Three-index conditions on a few orbitals: borepin (C₆H₇B), (8e, 9o)

The model geometry is planar C2v, with these bond lengths in Å: B–C1, B–C6 1.53; C1–C2, C5–C6 1.36; C2–C3, C4–C5 1.41; C3–C4 1.37; B–H1 1.18; C1–H2, C6–H7 1.09; C2–H3, C5–H6 1.09; C3–H4, C4–H5 1.09. Angles: C6–B–C1 123°, C2–C1–B 129°, H2–C1–B 117°, H3–C2–C1 118°, H4–C3–C2 114°. H is the Coulomb Hamiltonian of 8 electrons in the 9 natural orbitals of a ¹A₁ CASSCF/6-31G solution, with 20 inner orbitals (11 a₁, 9 b₂) kept full. This finite model is defined by its integrals in double precision, and its lower bounds say nothing about the continuum.

Orbitals (C2v labels; main atomic weights):
1 (a₁): σ(C3–C4); C3/C4 2p 75%, C3/C4 2s 22%
2 (b₁): π(C–C); C3/C4 2p 49%, C2/C5 2p 33%
3 (a₂): π(C–C); C2/C5 2p 55%, C1/C6 2p 37%
4 (b₁): π(B–C, C–C); C3/C4 2p 41%, C1/C6 2p 40%
5 (a₂): mixed π; C1/C6 2p 49%, C3/C4 2p 40%
6 (b₁): π*(C–C); C2/C5 2p 61%, C1/C6 2p 20%
7 (a₂): π*(C–C); C3/C4 2p 52%, C2/C5 2p 33%
8 (b₂): σ*(C3–C4); C3/C4 2p 53%, C3/C4 2s 44%
9 (b₁): π*(B–C); B 2p 73%, C1/C6 2p 23%

The determinant Φ with occupations |222200000⟩ lies at −255.8434 hartree. E is H's lowest singlet eigenvalue, in millihartree (mEh) from there, and −E will be called the correlation energy. On which orbitals must T1 and T2′ be imposed to mend the DQG lower bound?

Energy bounds are rounded outwards (lower ones down, upper ones up). The gaps and percentages that follow come from the printed numbers.

⟨H⟩ is linear in the one- and two-electron density matrices (the moments), so its minimum under conditions that every state obeys is a lower bound, here certified in interval arithmetic. The minimizing moments are called the optimum. With annihilators a, occupations n = a†a and their total N, ⟨B†B⟩ ≥ 0 for any linear combination B of monomials aa (D), a†a† (Q) or a†a (G). For aaa (T1) or a†aa (T2), the three-electron terms cancel in ⟨B†B + BB†⟩ ≥ 0. T2′ is ⟨B†B + CC†⟩ ≥ 0, where C is of type a†aa and B adds single annihilators to it. The moments are spin-invariant, and obey the sum rules ⟨X(N − 8)⟩ = ⟨XS_z⟩ = 0 for X = 1 or a†a.

Full CI (1,402 ¹A₁ functions) gives a state Ψ with the leading weights |222200000⟩ 0.862, |221111000⟩ 0.028, |222020000⟩ 0.024, |212110100⟩ 0.015, |220202000⟩ 0.011, |211201100⟩ 0.0089 and occupations 1.982, 1.946, 1.905, 1.879, 0.131, 0.084, 0.046, 0.018, 0.008. Ψ proves E ≤ −112.720 and is numerically exact, so a lower bound's gap to that is its own slack. DQG gives E ≥ −128.80 in 0.5 s, a gap of 16.08 mEh, or 14% of the correlation energy.

Restricted to k orbitals, T1 and T2′ are matrices with one row for each operator, or k(2k² − k + 1) spin-adapted rows. The DQG optimum, with (uncertified) occupations 1.979, 1.937, 1.895, 1.850, 0.149, 0.101, 0.052, 0.021, 0.017, violates them by over 10⁻⁵ on 5 of the 36 pairs, 53 of the 84 triples and 120 of the 126 quadruples of orbitals. An eigenvalue is the least value of a condition's mean square over B with coefficients of norm 1. Each line below adds the conditions on one of the most violated sets to DQG, or on all sets of a size at once, as separate matrices.
orbitals | rows | lowest eigenvalue | E ≥ | DQG gap closed
{2,7} | 14 | −0.0024 | −128.80 | 0%
{2,8} | 14 | −0.0023 | −128.80 | 0%
{1,2,7} | 48 | −0.0058 | −128.74 | 0.4%
{2,7,8} | 48 | −0.0051 | −128.77 | 0.2%
{2,3,4} | 48 | −0.0047 | −128.75 | 0.3%
{2,4,5,7} | 116 | −0.012 | −128.47 | 2.1%
{2,3,6,7} | 116 | −0.010 | −128.25 | 3.4%
{3,4,5,6} | 116 | −0.0099 | −128.47 | 2.1%
{4,5,6,7} | 116 | −0.0080 | −128.23 | 3.5%
all pairs | 504 | – | −128.78 | 0.1%
all triples | 4032 | – | −128.29 | 3.2%

Now grow the best of those quadruples, 4 [π(B–C, C–C)], 5 [mixed π] and 6, 7 [π*(C–C)], by adding each time the orbital that exposes the lowest eigenvalue. The DQG optimum violates T2′ on the set. Take B₁ = a†₇↓a₆↑a₄↑ and B₂ = a†₆↓a₇↑a₄↑ (braces are anticommutators).
rounded mean of | Ψ | DQG
{B₁†, B₁} = n₄↑n₆↑(1−n₇↓) + (1−n₄↑)(1−n₆↑)n₇↓ = n₇↓ + n₄↑n₆↑ − n₄↑n₇↓ − n₆↑n₇↓ | 0.0222 | 0.0108
{B₂†, B₂} = n₄↑(1−n₆↓)n₇↑ + (1−n₄↑)n₆↓(1−n₇↑) | 0.0139 | 0.0061
{B₁†, B₂} = −[n₄↑ + (1−n₄↑)]a†₆↑a†₆↓a₇↓a₇↑ = −a†₆↑a†₆↓a₇↓a₇↑ | −0.0065 | −0.0102
In the last column the cross term's size exceeds the Cauchy–Schwarz limit √(0.0108×0.0061) = 0.0081. For B = B₁ + B₂, ⟨B†B + BB†⟩ = 0.0108 + 0.0061 − 2×0.0102 = −0.0035, against 0.0231 in Ψ. With 116 rows on {4,5,6,7} (0.6 s), E ≥ −128.23: 3.5% of the DQG gap is closed.

Adding orbital 1, 2, 3, 8 or 9 would expose an eigenvalue of −0.0039, −0.010, −0.012, −0.00099 or −0.0071, so 3 [π(C–C)] is next. The previous optimum violates T1 on the enlarged set. Take B₁ = a₇↑a₆↑a₅↑, B₂ = a₇↑a₆↑a₃↑, B₃ = a₇↑a₅↑a₄↑ and B₄ = a₇↑a₄↑a₃↑.
rounded mean of | Ψ | optimum
{B₁†, B₁} = n₅↑n₆↑n₇↑ + (1−n₅↑)(1−n₆↑)(1−n₇↑) = 1 − n₅↑ − n₆↑ − n₇↑ + n₅↑n₆↑ + n₅↑n₇↑ + n₆↑n₇↑ | 0.87858 | 0.88422
{B₂†, B₂} = n₃↑n₆↑n₇↑ + (1−n₃↑)(1−n₆↑)(1−n₇↑) | 0.01872 | 0.01694
{B₃†, B₃} = n₄↑n₅↑n₇↑ + (1−n₄↑)(1−n₅↑)(1−n₇↑) | 0.01470 | 0.01650
{B₄†, B₄} = n₃↑n₄↑n₇↑ + (1−n₃↑)(1−n₄↑)(1−n₇↑) | 0.01308 | 0.01236
{B₁†, B₂} = [n₆↑n₇↑ − (1−n₆↑)(1−n₇↑)]a†₅↑a₃↑ = −(1 − n₆↑ − n₇↑)a†₅↑a₃↑ | −0.00016 | 0.01774
{B₁†, B₃} = −[n₅↑n₇↑ − (1−n₅↑)(1−n₇↑)]a†₆↑a₄↑ = (1 − n₅↑ − n₇↑)a†₆↑a₄↑ | 0.00013 | −0.02161
{B₁†, B₄} = [n₇↑ + (1−n₇↑)]a†₅↑a†₆↑a₄↑a₃↑ = a†₅↑a†₆↑a₄↑a₃↑ | 0.05873 | 0.07975
{B₂†, B₃} = [n₇↑ + (1−n₇↑)]a†₃↑a†₆↑a₅↑a₄↑ = a†₃↑a†₆↑a₅↑a₄↑ | 0.01266 | 0.01586
{B₂†, B₄} = [n₃↑n₇↑ − (1−n₃↑)(1−n₇↑)]a†₆↑a₄↑ = −(1 − n₃↑ − n₇↑)a†₆↑a₄↑ | 0.00045 | 0.00029
{B₃†, B₄} = −[n₄↑n₇↑ − (1−n₄↑)(1−n₇↑)]a†₅↑a₃↑ = (1 − n₄↑ − n₇↑)a†₅↑a₃↑ | −0.00059 | −0.00140
For B = B₁ − 11B₂ + 11B₃ − 4B₄, the last column gives ⟨B†B + BB†⟩ = 0.88422 + 121×0.01694 + 121×0.01650 + 16×0.01236 − 22×0.01774 − 22×0.02161 − 8×0.07975 − 242×0.01586 + 88×0.00029 + 88×0.00140 = −0.06488, against 1.69602 in Ψ.
The previous optimum violates T2′ on the enlarged set. Take B₁ = a†₃↓a₇↑a₄↑, B₂ = a†₅↓a₇↑a₆↑, B₃ = a†₄↓a₇↑a₃↑ and B₄ = a†₆↓a₇↑a₅↑.
rounded mean of | Ψ | optimum
{B₁†, B₁} = (1−n₃↓)n₄↑n₇↑ + n₃↓(1−n₄↑)(1−n₇↑) = n₃↓ − n₃↓n₄↑ − n₃↓n₇↑ + n₄↑n₇↑ | 0.0408 | 0.0507
{B₂†, B₂} = (1−n₅↓)n₆↑n₇↑ + n₅↓(1−n₆↑)(1−n₇↑) | 0.0409 | 0.0489
{B₃†, B₃} = n₃↑(1−n₄↓)n₇↑ + (1−n₃↑)n₄↓(1−n₇↑) | 0.0306 | 0.0232
{B₄†, B₄} = n₅↑(1−n₆↓)n₇↑ + (1−n₅↑)n₆↓(1−n₇↑) | 0.0218 | 0.0159
{B₁†, B₂} = [n₇↑ + (1−n₇↑)]a†₄↑a†₅↓a₆↑a₃↓ = a†₄↑a†₅↓a₆↑a₃↓ | 0.0069 | 0.0100
{B₁†, B₃} = −[n₇↑ + (1−n₇↑)]a†₄↑a†₄↓a₃↓a₃↑ = −a†₄↑a†₄↓a₃↓a₃↑ | −0.0170 | −0.0179
{B₁†, B₄} = [n₇↑ + (1−n₇↑)]a†₄↑a†₆↓a₅↑a₃↓ = a†₄↑a†₆↓a₅↑a₃↓ | −0.0177 | −0.0238
{B₂†, B₃} = [n₇↑ + (1−n₇↑)]a†₄↓a†₆↑a₅↓a₃↑ = a†₄↓a†₆↑a₅↓a₃↑ | −0.0177 | −0.0238
{B₂†, B₄} = −[n₇↑ + (1−n₇↑)]a†₆↑a†₆↓a₅↓a₅↑ = −a†₆↑a†₆↓a₅↓a₅↑ | −0.0170 | −0.0207
{B₃†, B₄} = [n₇↑ + (1−n₇↑)]a†₃↑a†₆↓a₅↑a₄↓ = a†₃↑a†₆↓a₅↑a₄↓ | 0.0069 | 0.0100
For B = B₁ + B₂ + B₃ + 2B₄, the last column gives ⟨B†B + BB†⟩ = 0.0507 + 0.0489 + 0.0232 + 4×0.0159 + 2×0.0100 − 2×0.0179 − 4×0.0238 − 2×0.0238 − 4×0.0207 + 4×0.0100 = −0.0150, against 0.0327 in Ψ. With 230 rows on {3,4,5,6,7} (0.8 s), E ≥ −127.06: 11% of the DQG gap is closed.

Adding orbital 1, 2, 8 or 9 would expose an eigenvalue of −0.0042, −0.014, −0.0035 or −0.010, so 2 [π(C–C)] is next. The previous optimum violates T1 on the enlarged set. Take B₁ = a₇↑a₅↑a₃↑, B₂ = a₆↑a₅↑a₂↑ and B₃ = a₇↑a₆↑a₂↑.
rounded mean of | Ψ | optimum
{B₁†, B₁} = n₃↑n₅↑n₇↑ + (1−n₃↑)(1−n₅↑)(1−n₇↑) = 1 − n₃↑ − n₅↑ − n₇↑ + n₃↑n₅↑ + n₃↑n₇↑ + n₅↑n₇↑ | 0.0186 | 0.0124
{B₂†, B₂} = n₂↑n₅↑n₆↑ + (1−n₂↑)(1−n₅↑)(1−n₆↑) | 0.0128 | 0.0108
{B₃†, B₃} = n₂↑n₆↑n₇↑ + (1−n₂↑)(1−n₆↑)(1−n₇↑) | 0.0113 | 0.0063
{B₁†, B₂} = [n₅↑ + (1−n₅↑)]a†₃↑a†₇↑a₆↑a₂↑ = a†₃↑a†₇↑a₆↑a₂↑ | 0.0086 | 0.0100
{B₁†, B₃} = [n₇↑ + (1−n₇↑)]a†₃↑a†₅↑a₆↑a₂↑ = a†₃↑a†₅↑a₆↑a₂↑ | −0.0072 | −0.0066
{B₂†, B₃} = −[n₂↑n₆↑ − (1−n₂↑)(1−n₆↑)]a†₅↑a₇↑ = (1 − n₂↑ − n₆↑)a†₅↑a₇↑ | 0.0016 | 0.0031
For B = B₁ − B₂ + B₃, the last column gives ⟨B†B + BB†⟩ = 0.0124 + 0.0108 + 0.0063 − 2×0.0100 − 2×0.0066 − 2×0.0031 = −0.0099, against 0.0079 in Ψ.
The previous optimum violates T2′ on the enlarged set. Take B₁ = a†₂↓a₅↑a₃↑, B₂ = a†₃↓a₅↑a₂↑ and B₃ = a†₃↓a₇↑a₂↑, with {B₁†, B₃} = 0.
rounded mean of | Ψ | optimum
{B₁†, B₁} = (1−n₂↓)n₃↑n₅↑ + n₂↓(1−n₃↑)(1−n₅↑) = n₂↓ − n₂↓n₃↑ − n₂↓n₅↑ + n₃↑n₅↑ | 0.0225 | 0.0184
{B₂†, B₂} = n₂↑(1−n₃↓)n₅↑ + (1−n₂↑)n₃↓(1−n₅↑) | 0.0190 | 0.0126
{B₃†, B₃} = n₂↑(1−n₃↓)n₇↑ + (1−n₂↑)n₃↓(1−n₇↑) | 0.0151 | 0.0111
{B₁†, B₂} = −[n₅↑ + (1−n₅↑)]a†₃↑a†₃↓a₂↓a₂↑ = −a†₃↑a†₃↓a₂↓a₂↑ | −0.0092 | −0.0142
{B₂†, B₃} = [n₂↑(1−n₃↓) − (1−n₂↑)n₃↓]a†₅↑a₇↑ = (n₂↑ − n₃↓)a†₅↑a₇↑ | −0.0085 | −0.0100
For B = B₁ + B₂ + B₃, the last column gives ⟨B†B + BB†⟩ = 0.0184 + 0.0126 + 0.0111 − 2×0.0142 − 2×0.0100 = −0.0063, against 0.0212 in Ψ. With 402 rows on {2,3,4,5,6,7} (1.5 s), E ≥ −123.05: 36% of the DQG gap is closed.

Adding orbital 1, 8 or 9 would expose an eigenvalue of −0.0059, −0.0059 or −0.0098, so 9 [π*(B–C)] is next. The previous optimum violates T1 on the enlarged set. Take B₁ = a₉↑a₆↑a₄↑, B₂ = a₉↑a₇↑a₃↑, B₃ = a₆↑a₅↑a₃↑ and B₄ = a₇↑a₅↑a₂↑, with {B₁†, B₄} = 0.
rounded mean of | Ψ | optimum
{B₁†, B₁} = n₄↑n₆↑n₉↑ + (1−n₄↑)(1−n₆↑)(1−n₉↑) = 1 − n₄↑ − n₆↑ − n₉↑ + n₄↑n₆↑ + n₄↑n₉↑ + n₆↑n₉↑ | 0.03954 | 0.04074
{B₂†, B₂} = n₃↑n₇↑n₉↑ + (1−n₃↑)(1−n₇↑)(1−n₉↑) | 0.03863 | 0.03912
{B₃†, B₃} = n₃↑n₅↑n₆↑ + (1−n₃↑)(1−n₅↑)(1−n₆↑) | 0.00679 | 0.00784
{B₄†, B₄} = n₂↑n₅↑n₇↑ + (1−n₂↑)(1−n₅↑)(1−n₇↑) | 0.00704 | 0.00754
{B₁†, B₂} = [n₉↑ + (1−n₉↑)]a†₄↑a†₆↑a₇↑a₃↑ = a†₄↑a†₆↑a₇↑a₃↑ | −0.00532 | −0.00459
{B₁†, B₃} = −[n₆↑ + (1−n₆↑)]a†₄↑a†₉↑a₅↑a₃↑ = −a†₄↑a†₉↑a₅↑a₃↑ | −0.00474 | −0.00763
{B₂†, B₃} = [n₃↑ + (1−n₃↑)]a†₇↑a†₉↑a₆↑a₅↑ = a†₇↑a†₉↑a₆↑a₅↑ | 0.00026 | −0.00094
{B₂†, B₄} = −[n₇↑ + (1−n₇↑)]a†₃↑a†₉↑a₅↑a₂↑ = −a†₃↑a†₉↑a₅↑a₂↑ | 0.00182 | 0.00404
{B₃†, B₄} = [n₅↑ + (1−n₅↑)]a†₃↑a†₆↑a₇↑a₂↑ = a†₃↑a†₆↑a₇↑a₂↑ | 0.00533 | 0.00679
For B = B₁ + B₂ + 5B₃ − 5B₄, the last column gives ⟨B†B + BB†⟩ = 0.04074 + 0.03912 + 25×0.00784 + 25×0.00754 − 2×0.00459 − 10×0.00763 − 10×0.00094 − 10×0.00404 − 50×0.00679 = −0.01042, against 0.08378 in Ψ.
The previous optimum violates T2′ on the enlarged set. Take B₁ = a†₃↓a₉↑a₂↑, B₂ = a†₉↓a₉↑a₅↑ and B₃ = a†₉↓a₉↑a₃↑.
rounded mean of | Ψ | optimum
{B₁†, B₁} = n₂↑(1−n₃↓)n₉↑ + (1−n₂↑)n₃↓(1−n₉↑) = n₃↓ − n₂↑n₃↓ + n₂↑n₉↑ − n₃↓n₉↑ | 0.01843 | 0.01639
{B₂†, B₂} = n₅↑n₉↑(1−n₉↓) + (1−n₅↑)(1−n₉↑)n₉↓ | 0.00166 | 0.00397
{B₃†, B₃} = n₃↑n₉↑(1−n₉↓) + (1−n₃↑)(1−n₉↑)n₉↓ | 0.00065 | 0.00095
{B₁†, B₂} = [n₉↑ + (1−n₉↑)]a†₂↑a†₉↓a₅↑a₃↓ = a†₂↑a†₉↓a₅↑a₃↓ | −0.00033 | −0.00173
{B₁†, B₃} = −[n₉↑ + (1−n₉↑)]a†₂↑a†₉↓a₃↓a₃↑ = −a†₂↑a†₉↓a₃↓a₃↑ | −0.00025 | −0.00153
{B₂†, B₃} = [n₉↑(1−n₉↓) − (1−n₉↑)n₉↓]a†₅↑a₃↑ = (n₉↑ − n₉↓)a†₅↑a₃↑ | −0.00018 | −0.00179
For B = B₁ + 3B₂ + 6B₃, the last column gives ⟨B†B + BB†⟩ = 0.01639 + 9×0.00397 + 36×0.00095 − 6×0.00173 − 12×0.00153 − 36×0.00179 = −0.00686, against 0.04531 in Ψ. With 644 rows on {2,3,4,5,6,7,9} (3.1 s), E ≥ −118.62: 63% of the DQG gap is closed.

Adding orbital 1 or 8 would expose an eigenvalue of −0.0077 or −0.0051, so 1 [σ(C3–C4)] is next. With 968 rows on {1,2,3,4,5,6,7,9} (4.8 s), E ≥ −117.03: 73% of the DQG gap is closed.

Orbital 8 [σ*(C3–C4)] comes last. With 1,386 rows on {1,2,3,4,5,6,7,8,9} (8.9 s), E ≥ −113.557: 95% of the DQG gap is closed, and 0.837 mEh (0.74% of the correlation energy) is left.

Leaving one orbital out loses part of the full gain, from DQG to T1 and T2′ on all orbitals:
orbital | occupation in Ψ | E ≥ | share of the full gain lost
1 [σ(C3–C4)] | 1.982 | −117.11 | 23%
2 [π(C–C)] | 1.946 | −123.19 | 63%
3 [π(C–C)] | 1.905 | −121.72 | 54%
4 [π(B–C, C–C)] | 1.879 | −122.38 | 58%
5 [mixed π] | 0.131 | −122.74 | 60%
6 [π*(C–C)] | 0.084 | −121.70 | 53%
7 [π*(C–C)] | 0.046 | −123.47 | 65%
8 [σ*(C3–C4)] | 0.018 | −117.03 | 23%
9 [π*(B–C)] | 0.008 | −117.19 | 24%

So 7 of the 9 orbitals, with 46% of the rows, bring 67% of what all 9 gain.